Masses 1, 4, 5 and 10 with charges 3, 2, 3 and 1 in a 3D trap, at coupling 0.2

In the 3D continuum (ħ = 1), with no exchange symmetry imposed,
H = p₁²/2 + p₂²/8 + p₃²/10 + p₄²/20 + 3r₁²/2 + r₂² + 3r₃²/2 + r₄²/2 + 1.2/r₁₂ + 1.8/r₁₃ + 0.6/r₁₄ + 1.2/r₂₃ + 0.4/r₂₄ + 0.6/r₃₄.
Bound the lowest energy E.

Final and intermediate bounds are rounded outwards (lower ones down, upper ones up), with their coefficients rounded in the safe direction. Gaps come from the printed bounds.

1. No repulsion. Dropping the positive repulsion leaves independent oscillators, so E ≥ (3/2)(√3 + √2/2 + √15/5 + √10/10) ≥ 5.294.

2. Tangents. By convexity in r², g/r ≥ 3g/(2d) − gr²/(2d³):
d = 1.5: 1.2/r₁₂ ≥ 1.2 − 0.356r₁₂²/2
d = 1.4: 1.8/r₁₃ ≥ 1.9285 − 0.656r₁₃²/2
d = 1.5: 0.6/r₁₄ ≥ 0.6 − 0.178r₁₄²/2
d = 1.3: 1.2/r₂₃ ≥ 1.3846 − 0.547r₂₃²/2
d = 1.4: 0.4/r₂₄ ≥ 0.4285 − 0.146r₂₄²/2
d = 1.3: 0.6/r₃₄ ≥ 0.6923 − 0.274r₃₄²/2
The potential is then at least 6.2339 + Σ Kᵢⱼrᵢ·rⱼ/2, with K = [1.81, 0.356, 0.656, 0.178; 0.356, 0.951, 0.547, 0.146; 0.656, 0.547, 1.523, 0.274; 0.178, 0.146, 0.274, 0.402].

3. A sum of squares. For symmetric B and the mass matrix M, Σ ‖(∇ⱼ + (Br)ⱼ)ψ‖²/(2mⱼ) ≥ 0 says that the kinetic energy plus r·BM⁻¹Br/2 is at least (3/2)Σ Bᵢᵢ/mᵢ. B = [1.33, 0.18, 0.34, 0.1; 0.18, 1.86, 0.49, 0.15; 0.34, 0.49, 2.58, 0.31; 0.1, 0.15, 0.31, 1.9] leaves
K − BM⁻¹B = [0.00888, −0.00192, 0.00321, −0.00183; −0.00192, 0.00343, 0.00046, −0.00063; 0.00321, 0.00046, 0.006485, 0.002765; −0.00183, −0.00063, 0.002765, 0.006155],
which is diagonally dominant, hence nonnegative. Dropping it, E ≥ 6.2339 + (3/2)(1.33 + 1.86/4 + 2.58/5 + 1.9/10) ≥ 9.985.

4. A Gaussian trial state. In exp(−r·Cr/20), ⟨pᵢ²⟩ = 0.15Cᵢᵢ, and each Cartesian component has the covariance 5C⁻¹. A component of rᵢⱼ has the variance σ² = 5(C⁻¹ᵢᵢ + C⁻¹ⱼⱼ − 2C⁻¹ᵢⱼ), and ⟨1/rᵢⱼ⟩ = √(2/π)/σ. Take C = [13, 2, 4, 1; 2, 17, 5, 2; 4, 5, 24, 4; 1, 2, 4, 16], whose leading minors are 13, 217, 4691, 71505, with C⁻¹ = [5840, −420, −870, −95; −420, 4536, −819, −336; −870, −819, 3411, −696; −95, −336, −696, 4691]/71505.
Kinetic energy: 0.075(13 + 17/4 + 24/5 + 16/10) ≤ 1.7738
Trap: (15/2)(3·5840 + 2·4536 + 3·3411 + 4691)/71505 ≤ 4.3546
Repulsion: √(28602/π)·(1.2/√11216 + 1.8/√10991 + 0.6/√10721 + 1.2/√9585 + 0.4/√9899 + 0.6/√9494) ≤ 5.4130
So E ≤ 1.7738 + 4.3546 + 5.4130 ≤ 11.542.

Result: 9.985 ≤ E ≤ 11.542. The gap is 24.9% of the trial energy's rise above step 1, 6.248.

Second case. With no exchange symmetry imposed,
H = p₁²/2 + p₂²/8 + p₃²/10 + p₄²/20 + 3r₁²/2 + r₂² + 3r₃²/2 + r₄²/2 + 3/r₁₂ + 4.5/r₁₃ + 1.5/r₁₄ + 3/r₂₃ + 1/r₂₄ + 1.5/r₃₄.

1. No repulsion. Dropping the positive repulsion leaves independent oscillators, so E ≥ (3/2)(√3 + √2/2 + √15/5 + √10/10) ≥ 5.29.

2. Tangents. By convexity in r², g/r ≥ 3g/(2d) − gr²/(2d³):
d = 1.8: 3/r₁₂ ≥ 2.5 − 0.515r₁₂²/2
d = 1.8: 4.5/r₁₃ ≥ 3.75 − 0.772r₁₃²/2
d = 1.8: 1.5/r₁₄ ≥ 1.25 − 0.258r₁₄²/2
d = 1.7: 3/r₂₃ ≥ 2.647 − 0.611r₂₃²/2
d = 2: 1/r₂₄ ≥ 0.75 − 0.125r₂₄²/2
d = 1.7: 1.5/r₃₄ ≥ 1.323 − 0.306r₃₄²/2
The potential is then at least 12.22 + Σ Kᵢⱼrᵢ·rⱼ/2, with K = [1.455, 0.515, 0.772, 0.258; 0.515, 0.749, 0.611, 0.125; 0.772, 0.611, 1.311, 0.306; 0.258, 0.125, 0.306, 0.311].

3. A sum of squares. B = [1.17, 0.3, 0.45, 0.17; 0.3, 1.53, 0.57, 0.06; 0.45, 0.57, 2.24, 0.37; 0.17, 0.06, 0.37, 1.56] leaves
K − BM⁻¹B = [0.02021, −0.00307, −0.00514, −0.00522; −0.00307, 0.008435, 0.000395, −0.00049; −0.00514, 0.000395, 0.010065, −0.00253; −0.00522, −0.00049, −0.00253, 0.01046],
which is diagonally dominant, hence nonnegative. Dropping it, E ≥ 12.22 + (3/2)(1.17 + 1.53/4 + 2.24/5 + 1.56/10) ≥ 15.45.

4. A Gaussian trial state. Take C = [11, 4, 5, 1; 4, 12, 6, 1; 5, 6, 19, 6; 1, 1, 6, 13], whose leading minors are 11, 116, 1748, 19248, with C⁻¹ = [2117, −501, −421, 70; −501, 2037, −555, 138; −421, −555, 1493, −614; 70, 138, −614, 1748]/19248.
Kinetic energy: 0.075(11 + 12/4 + 19/5 + 13/10) ≤ 1.433
Trap: (15/2)(3·2117 + 2·2037 + 3·1493 + 1748)/19248 ≤ 6.489
Repulsion: √(7699.2/π)·(3/√5156 + 4.5/√4452 + 1.5/√3725 + 3/√4640 + 1/√3509 + 1.5/√4469) ≤ 10.751
So E ≤ 1.433 + 6.489 + 10.751 ≤ 18.68.

Result: 15.45 ≤ E ≤ 18.68. The gap is 24.1% of the trial energy's rise above step 1, 13.39.